Weighted cluster bounds for the Hubbard model on a two-dimensional net with triangles, four-rings and three sites per cell at n = 1

Spin-½ electrons move on an infinite two-dimensional lattice with sites A, B and C in each cell. Each cell's bonds, with the far end's cell offset in brackets, are of four types:
  α: A–B, B–A(0,1)
  β: A–C, C–B(1,0)
  γ: A–A(0,1), B–B(0,1)
  δ: C–C(0,1)
Coordination numbers are 5 for A and B, and 4 for C.

  H = −Σ_bonds t T_ij + Σ_sites U d_i,

with T_ij = Σ_σ (c†_iσ c_jσ + h.c.), n_i = n_i↑ + n_i↓ and d_i = n_i↑ n_i↓. Here t = 1 and U = 4. There is n = 1 electron per site, and e is the ground-state energy per site. How well do clusters of 2 to 8 sites, and stars, bound e from below?

Bounds are rounded outwards (lower ones down, upper ones up), and levels are rounded down unless marked “about”. Unless stated otherwise, gaps and percentages come from the printed numbers.

Single bonds. Sharing each site's terms equally among its bonds writes H − μ Σ n_i, with μ = 2, as a sum of two-site operators h.
  α, 2 per cell (1 = A, 2 = B): h = −T_12 + 0.8(d_1 + d_2) − 0.4(n_1 + n_2). With N = 0 to 4 electrons the lowest levels are 0, −1.4, −0.4 − 0.4√26 ≥ −2.4397, −1.4 and 0.
  β, 2 per cell (1 = A, 2 = C): h = −T_12 + 0.8 d_1 + d_2 − 0.4 n_1 − 0.5 n_2. The levels are 0, −0.45 − 0.05√401 ≥ −1.4513, −2.5, −0.45 − 0.05√401 ≥ −1.4513 and 0.
  γ, 2 per cell (1 = A, 2 = A): the same h as α.
  δ, 1 per cell (1 = C, 2 = C): h = −T_12 + (d_1 + d_2) − 0.5(n_1 + n_2). The levels are 0, −1.5, −0.5 − 0.5√17 ≥ −2.5616, −1.5 and 0.
A cell has ⟨Σ n_i⟩ = 3, so e ≥ [2 × (−2.4397) + 2 × (−2.5) + 2 × (−2.4397) − 2.5616 + 2 × 3]/3 ≥ −3.7735.

Stars. Give each site its own terms, with μ = 2, and half of each of its bonds. Its neighbours then enter through a single orbital 2, with hopping ½√(Σt²).
  A and B: Σt² = 5 × 1², so h = −√1.25 T_12 + 4 d_1 − 2 n_1, with lowest levels 0, −2.5, −1 − √6 ≥ −3.4495, −2.5 and 0 for N = 0 to 4.
  C: Σt² = 4 × 1², so h = −T_12 + 4 d_1 − 2 n_1, with lowest levels 0, −1 − √2 ≥ −2.4143, −1 − √5 ≥ −3.2361, −1 − √2 ≥ −2.4143 and 0 for N = 0 to 4.
So e ≥ [2 × (−3.4495) − 3.2361 + 2 × 3]/3 ≥ −1.3784.

Upper bounds come from trial states. Uncorrelated sites, filled at random so as to minimize just the on-site terms, have energy 0. A Hartree–Fock state in a doubled cell (local spins up to 0.33, hardly any net spin) gives e ≤ −0.8267. Separate strips holding 6/7 of the bonds, in matrix-product states of bond dimension 50, give e ≤ −0.7822. A gap is the distance from a lower bound to −0.8267, relative to the energy 0.8267 gained over the uncorrelated sites.

Anderson's clusters. Averaging a ground state over the lattice's symmetries keeps its energy and gives equivalent terms equal means. The equivalent sites are A ~ B. So if a cluster operator h has the same total coefficient, for each type of term, as one cell of H − μ Σ n_i, then 3e − 3μ = ⟨h⟩, which is at least the lowest level λ of h over all sectors of particle number and Sᶻ. Each bound has its own best μ, and a cluster's means refer to a mixture of the lowest states of h with the right density. Several clusters (I, II, …) may share h, and then their λ add. In equal sharing, each of them counts once for every symmetric copy that it has per cell. The table gives the lower bound on e when each total is shared equally, and when the shares are optimized. Sites are named by position, so B10 is site B of cell (1,0).
row | sites | shape | bonds | largest sector | equal weights | optimized | gap | seconds
(a) | A00 B00 A01; A00 C00 C01 | triangle; path | 2α 1γ; 1β 1δ | 9 | −2.3682 | −2.2231 | 169% | 0.2
(b) | A00 C00 A01 C01; A00 B00 A01 B01 | 4-ring; two triangles | 2β 1γ 1δ; 3α 2γ | 36 | −1.6375 | −1.5494 | 87% | 0.4
(c) | B00 A01 B01 C01; C00 A01 C01 C02 | triangle, one dangling site; star | 2α 1β 1γ; 1β 2δ | 36 | −2.2622 | −2.1331 | 158% | 0.4
(d) | A00 B00 C00 A01 C01 | triangle, 4-ring | 2α 2β 1γ 1δ | 100 | −1.5762 | −1.5570 | 88% | 0.2
(e) | A00 B00 C00 A01 B01 C01 | two triangles, 4-ring | 3α 2β 2γ 1δ | 400 | −1.5233 | −1.4038 | 70% | 0.7
(f) | B00 A01 B01 C01 A02 B02 C02 | three triangles, 4-ring | 4α 2β 3γ 1δ | 1225 | −1.5042 | −1.3427 | 62% | 2
(g) | A00 B00 C00 A01 B01 C01 A02 | three triangles, 4-ring | 4α 2β 3γ 1δ | 1225 | −1.4619 | −1.3114 | 59% | 4
(h) | A00 B00 C00 A01 B01 C01 A02 C02 | three triangles, two 4-rings | 4α 3β 3γ 2δ | 4900 | −1.3399 | −1.2198 | 48% | 14
Optimized, (g) with 7 sites beats every equal-weight row.

Number the sites as listed, from 1. Row (a) has bonds α 12 23, γ 13 in I and β 12, δ 23 in II. Its optimized weights, at μ = 3.33, round to
  h on I = −2(T_12 + T_23)/2 − 2 T_13 + 6.11(d_1 + d_3)/2 − 5.25(n_1 + n_3)/2 − 0.54 n_2.
  h on II = −2 T_12 − T_23 + 1.89 d_1 + 4.1 d_2 − 0.1 d_3 − 0.87 n_1 − 3.4 n_2 + 0.07 n_3.
With 0, 1, 2, … electrons the lowest levels are about 0.00, −5.07, −9.126, −9.121, −9.114, −7.90, −5.47 on I; 0.00, −4.67, −7.540, −7.538, −7.535, −5.53, −2.51 on II. The proved minima give e ≥ [−9.1256 − 7.5405 + 3.33 × 3]/3 ≥ −2.2254. A separate certificate, not shown, has less rounded coefficients, and its own minima over all particle numbers give −2.2231.

Row (b) has bonds β 12 34, γ 13, δ 24 in I and α 12 23 34, γ 13 24 in II. Its optimized weights, at μ = 2.78, round to
  h on I = −2(T_12 + T_34)/2 − 0.86 T_13 − T_24 + 1.49(d_1 + d_3)/2 + 4(d_2 + d_4)/2 − 1.34(n_1 + n_3)/2 − 2.78(n_2 + n_4)/2.
  h on II = −1.14(T_12 + T_34)/2 − 0.86 T_23 − 1.14(T_13 + T_24)/2 + 1.13(d_1 + d_4)/2 + 5.38(d_2 + d_3)/2 − 0.56(n_1 + n_4)/2 − 3.66(n_2 + n_3)/2.
The levels are about 0.00, −3.05, −5.72, −6.49, −7.152, −7.152, −7.06, −5.08, −2.75 on I; 0.00, −3.14, −5.61, −5.838, −5.837, −5.69, −4.94, −3.65, −1.93 on II. The proved minima give e ≥ [−7.1524 − 5.8385 + 2.78 × 3]/3 = −1.5503. A separate certificate with less rounded coefficients gives −1.5494.

Row (e) has bonds α 12 24 45, β 13 46, γ 14 25, δ 36. Its optimized weights, at μ = 2.49, round to
  h = −0.57 T_12 − 0.79 T_24 − 0.64 T_45 − 0.92 T_13 − 1.08 T_46 − 1.52 T_14 − 0.48 T_25 − T_36 + 1.99 d_1 + 1.39 d_2 + 4.09 d_4 + 0.53 d_5 + 1.97 d_3 + 2.03 d_6 − 1.18 n_1 − 1.05 n_2 − 2.26 n_4 − 0.49 n_5 − 1.26 n_3 − 1.23 n_6.
The levels are about 0.00, −4.26, −7.82, −9.55, −10.95, −11.53, −11.685, −11.637, −11.12, −10.37, −9.36, −6.53, −2.94. The proved minimum gives e ≥ [−11.6851 + 2.49 × 3]/3 ≥ −1.4051. A separate certificate with less rounded coefficients gives −1.4038.

Row (g) has bonds α 12 24 45 57, β 13 46, γ 14 25 47, δ 36. In its certificate, at μ = 2.35, h is the sum over rows of the coefficient times the average of the operators.
operators | equal share | mean at equal shares (uncertified) | optimized coefficient, rounded
T_ij on α bonds, total −2:
  T_12 | 1/4 | 0.77 | −0.19
  T_24 | 1/4 | 0.23 | −0.72
  T_45 | 1/4 | 0.72 | −0.74
  T_57 | 1/4 | 0.44 | −0.35
T_ij on β bonds, total −2:
  T_13 | 1/2 | 1.47 | −0.78
  T_46 | 1/2 | 1.31 | −1.22
T_ij on γ bonds, total −2:
  T_14 | 1/3 | 0.03 | −0.97
  T_25 | 1/3 | 1.41 | −0.45
  T_47 | 1/3 | 0.96 | −0.58
d_i on A and B, total 8:
  d_1 | 1/5 | 0.17 | 0.74
  d_2 | 1/5 | 0.16 | 0.94
  d_4 | 1/5 | 0.15 | 4.61
  d_5 | 1/5 | 0.11 | 1.11
  d_7 | 1/5 | 0.12 | 0.6
d_i on C, total 4:
  d_3 | 1/2 | 0.16 | 2.1
  d_6 | 1/2 | 0.21 | 1.9
n_i on A and B, total −4.7:
  n_1 | 1/5 | 1.03 | −0.37
  n_2 | 1/5 | 1.01 | −0.57
  n_4 | 1/5 | 0.95 | −2.63
  n_5 | 1/5 | 0.88 | −0.81
  n_7 | 1/5 | 1.04 | −0.32
n_i on C, total −2.35:
  n_3 | 1/2 | 0.98 | −1.26
  n_6 | 1/2 | 1.09 | −1.09
The terms that leave no choice add −T_36.
The levels are about 0.00, −4.07, −7.17, −8.84, −10.22, −10.67, −10.985, −10.988, −10.945, −10.63, −10.00, −9.16, −8.15, −5.55, −2.10. The proved minimum gives e ≥ [−10.9883 + 2.35 × 3]/3 ≥ −1.3128. A separate certificate with less rounded coefficients gives −1.3114. Equal weights let ⟨T_25⟩ exceed ⟨T_14⟩ by 1.38, and the optimum brings both to about 0.79.

Reweighting (g) gains 0.1505, or 24% of its gap at equal weights. By the unrounded bounds of separate runs, reweighting only T_ij gives 67% of that gain, only n_i gives 7% and only d_i gives 4%. Reweighting all but T_ij gives 20%, all but n_i gives 71% and all but d_i gives 71%.

The gap 0.4847 of (g) splits among the terms of H by the difference of their uncertified means:
term | coefficient per site | mean in the bound | in the best trial state | part of the gap
T_ij on α bonds | −2/3 | 0.7174 | 0.4702 | 0.165
T_ij on β bonds | −2/3 | 0.7770 | 0.6762 | 0.067
T_ij on γ bonds | −2/3 | 0.7904 | 0.6510 | 0.093
T_ij on δ bonds | −1/3 | 1.2673 | 0.6499 | 0.206
d_i on A and B | 8/3 | 0.1547 | 0.1462 | −0.023
d_i on C | 4/3 | 0.1663 | 0.1487 | −0.023

Result: −1.2198 ≤ e ≤ −0.8267, a gap of 48%. The lower bound comes from row (h), by a separate certificate that is not shown.